A Landau-level droplet of six spin-polarized fermions at L = 43 with dipolar repulsion: bounds from smaller clusters

Six spin-polarized fermions in the plane are restricted to one Landau level, with orbitals of angular momentum 0, 1, 2, … and total angular momentum L = 43, which leaves 931 states. A pair of relative angular momentum m (odd) has the energy V_m = 2(2m − 3)!!/(2m)!!, which is 1/r³ in the lowest level, scaled. Bound the least interaction energy E.

Bounds are rounded outwards (lower ones down, upper ones up), the certificate's constant down, and the first term of each S(x) up. Gaps come from the printed numbers.

The energy is Σ V_m n_m, where n_m ≥ 0 is the mean number of pairs with that m, so conditions on the n_m bound it from below. The m of the 15 pairs sum to 6/2 times the part of L that isn't in the centre of mass, so Σ m n_m ≤ 6·43/2 = 129, a mean m ≤ 43/5. The optimum, on the convex hull of V_m, is n₇ = 3 and n₉ = 12, with V₇ = 33/1024 and V₉ = 715/32768, so E ≥ 3·(33/1024) + 12·(715/32768) → 0.35.

The guiding-centre structure factor at wave number √x is a mean square. Averaged over directions, that says S(x) = 3 exp(x/2) + Σ n_m L_m(x) ≥ 0, with Laguerre's L_m. With the first term rounded up, that optimum has S(0.4) ≈ 3.67 + 3·(−0.458) + 12·(−0.492) ≈ −3.6. Imposing it at 19 points up to x = 5 gives 0.62, at n₃ ≈ 0.241, n₅ ≈ 10.22 and n₁₇ ≈ 4.54 (rounded afterwards). The rounded certificate is V_m ≥ 0.183 − 0.01176 m + 0.1561 L_m(0.5) for m = 1, 3, …, 43, so E ≥ 15·0.183 − 0.01176·129 − 0.1561·3.86 ≥ 0.62.

Clusters give another bound. Let e_k(M) be the least energy of k particles with angular momentum M. Any k of the six have the same energy per pair as the whole, and a mean internal M ≤ 43(k − 1)/5, so the lower convex hull of e_k over all M ≤ 43 bounds that energy. Only M near the mean are listed, but the hull also takes in the others, bounded by diagonalization or by the hull for k − 1.
k = 3, mean M ≤ 86/5: for M = 13 to 22, e₃ ≥ 0.1508, 0.1508, 0.1009, 0.1009, 0.1009, 0.0739, 0.0739, 0.0739, 0.0571, 0.0571. The hull rests on M = 15 and 18, so E ≥ (15/3)·[(4/15)·0.1009 + (11/15)·0.0739] ≥ 0.40.
k = 4, mean M ≤ 129/5: for M = 21 to 30, e₄ ≥ 0.3708, 0.2854, 0.2854, 0.2782, 0.2782, 0.2098, 0.2098, 0.2064, 0.2064, 0.1618. The hull rests on M = 22 and 26, so E ≥ (15/6)·[(1/20)·0.2854 + (19/20)·0.2098] ≥ 0.53.
k = 5, mean M ≤ 172/5: for M = 30 to 39, e₅ ≥ 0.5777, 0.5777, 0.5645, 0.5443, 0.4983, 0.4527, 0.4527, 0.4347, 0.4103, 0.4103. The hull rests on M = 30 and 35, so E ≥ (15/10)·[(3/25)·0.5777 + (22/25)·0.4527] ≥ 0.70.

From above, the best single configuration, in the orbitals 0, 1, 9, 10, 11, 12, has n₁, n₃, …, n₁₅ ≈ 1.64, 2.55, 2.65, 2.34, 1.67, 0.65, 0.48, 0.49 and, from all its unrounded n_m, E ≤ 2.26. Diagonalization gives 0.44, 3.88, 2.65, 1.47, 1.19, 1.23, 1.11, 0.94 and E ≤ 1.20.
bound | largest matrix | E ≥ | gap/1.20 | time
pairs | 1 | 0.35 | 71% | –
pairs and S(x) | 1 | 0.62 | 48% | 10 ms
k = 3 | 40 | 0.40 | 67% | 10 ms
k = 4 | 297 | 0.53 | 56% | 70 ms
k = 5 | 918 | 0.70 | 42% | 0.6 s

For L = 40 to 45, the best of these methods, rerun at each L, put E in [0.79, 1.27], [0.76, 1.25], [0.73, 1.23], [0.70, 1.20], [0.67, 1.16], [0.65, 0.76].